Density-matrix bounds for ClBF⁻ as the B–F bond stretches, (4e, 4o)

The model geometry is Cs, with these bond lengths in Å: B–F 1.35; B–Cl 2.05. Angle: Cl–B–F 101°. From there B–F is set to r = 1.35, 1.6, 2, 2.3, 2.7 and 3.4 Å, the pieces moving rigidly. At each point H is the Coulomb Hamiltonian of 4 electrons in the 4 natural orbitals of a ¹A′ CASSCF/cc-pVDZ solution, with 14 inner orbitals (11 a′, 3 a″) kept full. This finite model is defined by its integrals in double precision, and its lower bounds say nothing about the continuum.

Orbitals at 1.35 Å (Cs labels; main atomic weights):
1 (a′): σ(B–F); F 2p 72%, B 2p 12%
2 (a′): on B; B 2s 65%, B 2p 31%
3 (a″): B 2pπ
4 (a′): σ*(B–F); B 2p 40%, B 2s 13%, non-valence 29%

E(r) is H's lowest singlet eigenvalue, in millihartree (mEh) from −583.663 hartree. The correlation energy will mean its depth below the restricted Hartree–Fock solution of H that is reached from Φ, the closed-shell determinant of these orbitals with most weight in that state. How do the lower bounds hold up along this path, and do MP2 or coupled cluster fall below them?

Energy bounds are rounded outwards (lower ones down, upper ones up), and MP2, CCSD and CCSD(T) energies towards E. The bounds' gaps, and the percentages that follow, come from the printed numbers, and are rounded up where marked ≤.

⟨H⟩ is linear in the one- and two-electron density matrices (the moments), so its minimum under conditions that every state obeys is a lower bound, here certified in interval arithmetic. The minimizing moments are called the optimum. With annihilators a, occupations n = a†a and their total N, ⟨B†B⟩ ≥ 0 for any linear combination B of monomials aa (D), a†a† (Q) or a†a (G). For aaa (T1) or a†aa (T2), the three-electron terms cancel in ⟨B†B + BB†⟩ ≥ 0. The moments are spin-invariant, and obey the sum rules ⟨X(N − 4)⟩ = ⟨XS_z⟩ = 0 for X = 1 or a†a.

Full CI gives the trial state Ψ (¹A′), which is numerically exact, so the gaps below are the lower bounds' own slack.
r | natural occupations | weight of Φ | correlation energy | E ≤
1.35 Å | 1.99 1.92 0.08 0.01 | 0.95 | 36.8 | −37.042
1.6 Å | 1.98 1.91 0.09 0.02 | 0.94 | 43.2 | −22.599
2 Å | 1.97 1.90 0.10 0.03 | 0.94 | 48.3 | 27.700
2.3 Å | 1.96 1.90 0.09 0.04 | 0.93 | 48.7 | 58.923
2.7 Å | 1.97 1.91 0.09 0.03 | 0.94 | 46.1 | 89.041
3.4 Å | 1.99 1.91 0.09 0.01 | 0.95 | 38.8 | 122.078

Lower bounds, with each gap as a share of the correlation energy:
r | DQ | DQG | DQG+T1 | DQG+T1+T2
1.35 Å | −43.69 (18%) | −37.168 (0.34%) | −37.045 (0.0082%) | −37.043 (≤ 0.0028%)
1.6 Å | −29.83 (17%) | −22.816 (0.50%) | −22.603 (0.0093%) | −22.600 (≤ 0.0024%)
2 Å | 19.39 (17%) | 27.202 (1.0%) | 27.688 (0.025%) | 27.699 (≤ 0.0021%)
2.3 Å | 50.76 (17%) | 58.334 (1.2%) | 58.901 (0.045%) | 58.922 (≤ 0.0021%)
2.7 Å | 82.65 (14%) | 88.599 (0.96%) | 89.020 (0.046%) | 89.040 (≤ 0.0022%)
3.4 Å | 118.64 (8.9%) | 122.039 (0.10%) | 122.076 (≤ 0.0052%) | 122.077 (≤ 0.0026%)
mean seconds | 0.01 | 0.02 | 0.03 | 0.05

Next is the DQG optimum, uncertified. An eigenvalue is the least value of a condition's mean square over B with coefficients of norm 1 (– if above −10⁻⁵).
r | DQG gap | largest difference from Ψ's occupations | T1 eigenvalue | T2 eigenvalue | gap closed by T1
1.35 Å | 0.126 | 0.0005 | −0.00055 | −0.0010 | 98%
1.6 Å | 0.217 | 0.0012 | −0.0011 | −0.0014 | 98%
2 Å | 0.498 | 0.0030 | −0.0019 | −0.0027 | 98%
2.3 Å | 0.589 | 0.0031 | −0.0017 | −0.0028 | 96%
2.7 Å | 0.442 | 0.0020 | −0.0011 | −0.0019 | 95%
3.4 Å | 0.039 | 0.0001 | −0.00007 | −0.00018 | 95%

At 1.35 Å, Ψ has the leading weights |2200⟩ 0.954, |2020⟩ 0.040, |0202⟩ 0.0052 (digits are occupations of that point's natural orbitals, in order). The DQG optimum violates T1, for example on orbitals 2 [on B], 3 [B 2pπ] and 4 [σ*(B–F)]. Take B₁ = a₄↑a₃↑a₂↓ and B₂ = a₃↑a₂↓a₂↑ (braces are anticommutators).
rounded mean of | Ψ | DQG
{B₁†, B₁} = n₂↓n₃↑n₄↑ + (1−n₂↓)(1−n₃↑)(1−n₄↑) = 1 − n₂↓ − n₃↑ − n₄↑ + n₂↓n₃↑ + n₂↓n₄↑ + n₃↑n₄↑ | 0.00001 | 0.00005
{B₂†, B₂} = n₂↑n₂↓n₃↑ + (1−n₂↑)(1−n₂↓)(1−n₃↑) | 0.00008 | 0.00004
{B₁†, B₂} = [n₂↓n₃↑ − (1−n₂↓)(1−n₃↑)]a†₄↑a₂↑ = −(1 − n₂↓ − n₃↑)a†₄↑a₂↑ | 0.00000 | 0.00032
In the last column the cross term's size exceeds the Cauchy–Schwarz limit √(0.00005×0.00004) = 0.00004. For B = B₁ − B₂, ⟨B†B + BB†⟩ = 0.00005 + 0.00004 − 2×0.00032 = −0.00055, against 0.00009 in Ψ. Alone, this 2×2 block gives E ≥ −37.148, closing 16% of the gap.

At 2.3 Å, where the DQG gap is largest in mEh, Ψ has the leading weights |2200⟩ 0.935, |2020⟩ 0.045, |0202⟩ 0.016. The DQG optimum violates T1, for example on orbitals 2 [on B], 3 [B 2pπ] and 4 [σ*(B–F)]. Take B₁ = a₄↓a₄↑a₃↑ and B₂ = a₃↑a₂↓a₂↑.
rounded mean of | Ψ | DQG
{B₁†, B₁} = n₃↑n₄↑n₄↓ + (1−n₃↑)(1−n₄↑)(1−n₄↓) = 1 − n₃↑ − n₄↑ − n₄↓ + n₃↑n₄↑ + n₃↑n₄↓ + n₄↑n₄↓ | 0.9354 | 0.9357
{B₂†, B₂} = n₂↑n₂↓n₃↑ + (1−n₂↑)(1−n₂↓)(1−n₃↑) | 0.0008 | 0.0004
{B₁†, B₂} = [n₃↑ + (1−n₃↑)]a†₄↑a†₄↓a₂↓a₂↑ = a†₄↑a†₄↓a₂↓a₂↑ | −0.0281 | −0.0375
For B = B₁ + 17B₂, the last column gives ⟨B†B + BB†⟩ = 0.9357 + 289×0.0004 − 34×0.0375 = −0.2237, against 0.2112 in Ψ. Alone, this 2×2 block gives E ≥ 58.459, closing 21% of the gap.

At 3.4 Å, Ψ has the leading weights |2200⟩ 0.948, |2020⟩ 0.045, |0202⟩ 0.0061. The DQG optimum violates T1, for example on orbitals 2 [on B], 3 [B 2pπ] and 4 [outer F p]. Take B₁ = a₄↓a₄↑a₃↑ and B₂ = a₃↑a₂↓a₂↑.
rounded mean of | Ψ | DQG
{B₁†, B₁} = n₃↑n₄↑n₄↓ + (1−n₃↑)(1−n₄↑)(1−n₄↓) = 1 − n₃↑ − n₄↑ − n₄↓ + n₃↑n₄↑ + n₃↑n₄↓ + n₄↑n₄↓ | 0.948556 | 0.948152
{B₂†, B₂} = n₂↑n₂↓n₃↑ + (1−n₂↑)(1−n₂↓)(1−n₃↑) | 0.000008 | 0.000002
{B₁†, B₂} = [n₃↑ + (1−n₃↑)]a†₄↑a†₄↓a₂↓a₂↑ = a†₄↑a†₄↓a₂↓a₂↑ | −0.002773 | −0.005173
For B = B₁ + 114B₂, the last column gives ⟨B†B + BB†⟩ = 0.948152 + 12996×0.000002 − 228×0.005173 = −0.205300, against 0.420280 in Ψ. Alone, this 2×2 block gives E ≥ 122.043, closing 10% of the gap.

MP2, CCSD (iterated from the CISD amplitudes) and CCSD(T) are floating-point values for the same H, on the restricted Hartree–Fock solution that Φ relaxes to.
r | HOMO–LUMO gap (hartree) | MP2 | CCSD | CCSD(T)
1.35 Å | 0.55 | −21.1 | −37.009 | −37.027
1.6 Å | 0.54 | −3.5 | −22.538 | −22.575
2 Å | 0.54 | 49.1 | 27.801 | 27.735
2.3 Å | 0.53 | 80.4 | 59.016 | 58.951
2.7 Å | 0.50 | 109.3 | 89.100 | 89.056
3.4 Å | 0.48 | 139.8 | 122.088 | 122.080
All the values shown lie above the upper bounds, and so above E.

One point's lower bound and another's upper bound enclose E(3.4 Å) − E(1.35 Å), which the trial energies put at 159.12.
conditions | at least | at most | width over that
DQG | 122.039 − (−37.042) = 159.081 | 122.078 − (−37.168) = 159.246 | 0.10%
DQG+T1 | 122.076 − (−37.042) = 159.118 | 122.078 − (−37.045) = 159.123 | 0.0031%
DQG+T1+T2 | 122.077 − (−37.042) = 159.119 | 122.078 − (−37.043) = 159.121 | 0.0013%
DQ proves that 1.35 Å is the lowest of these points in this orbital space.